Four-photon Rabi model with a Kerr term: can a converged truncation be trusted?

A doublet (σz = ±1, σ₊ = σ₋† = |↑⟩⟨↓|) couples to an untruncated oscillator a. In units of a's quantum,
H = a†a + σz + 0.02a†²a² + 0.02(a⁴ + a†⁴)(σ₊ + σ₋).
Among the states that H connects to |0,↓⟩ (no quanta), the lowest level seems to settle when a few are kept. Is that plateau the sector's ground energy?

Bounds are rounded outwards (lower ones down, upper ones up).

a⁴σ₊ annihilates |0,↓⟩, and a†⁴σ₊ and a†⁴σ₋ alternately generate |0,↓⟩, |4,↑⟩, |8,↓⟩, |12,↑⟩, |16,↓⟩, …. In this chain d(n) = ⟨n|H|n⟩ and β(n) = ⟨n−1|H|n⟩², counting sites from 0.
|8j,↓⟩: d(2j) = 8j − 1 + 0.02(8j)(8j−1) = 1.28j² + 7.84j − 1, β(2j) = 0.0004(8j)(8j−1)(8j−2)(8j−3).
|8j+4,↑⟩: d(2j+1) = (8j+4) + 1 + 0.02(8j+4)(8j+3) = 1.28j² + 9.12j + 5.24, β(2j+1) = 0.0004(8j+4)(8j+3)(8j+2)(8j+1).
Thus d = −1, 5.24, 8.12, 15.64, 19.8, 28.6, 34.04, 44.12, … and β = 0, 0.0096, 0.672, 4.752, 17.472, 46.512, 102.0096, 196.56, ….

Cut after sites 1, 2, 3, 4, 6 and 8, the chain gives the upper bounds −1.00153808, −1.00155644, −1.00155705, −1.00155708, −1.00155708 and −1.00155708.

Further along, a flat wave of alternating sign has about this energy:
n | (d(n) + d(n+1))/2 | β(n+1) | β(n+2) | mean d minus both √β
2 | 11.88 | 4.752 | 17.472 | 5.52
4 | 24.2 | 46.512 | 102.0096 | 7.28
10 | 76.52 | 1303.2096 | 1867.968 | −2.80
20 | 214.92 | 18523.2096 | 22386.144 | −70.8
40 | 683.72 | 278889.6096 | 307381.536 | −399
100 | 3626.12 | 10498248.0096 | 10921835.232 | −2919

Far out, d grows as 1.28j² and √β as 1.28j². Put the amplitudes 1, −1, … on the 4 sites from n = 2j, which have three links between them. The energy is (Σd − 2Σ√β)/4:
j | Σd | Σ√β ≥ | energy ≤
2 | 126.56 | 30.93 | 16.2
10 | 930.4 | 449.49 | 7.9
20 | 2856.8 | 1663.89 | −117.7
40 | 9781.6 | 6396.69 | −752.9
200 | 212636 | 154851.09 | −24266.5
Its leading term is (1.28 − 6·1.28/4)j² ≈ −0.640j², which tends to −∞. So H has no lower bound in this sector, and −1.00155708 is not a ground-state energy.

Longer cuts give −1.00155708 after site 12, −16.58 after site 20 and −246 after site 40.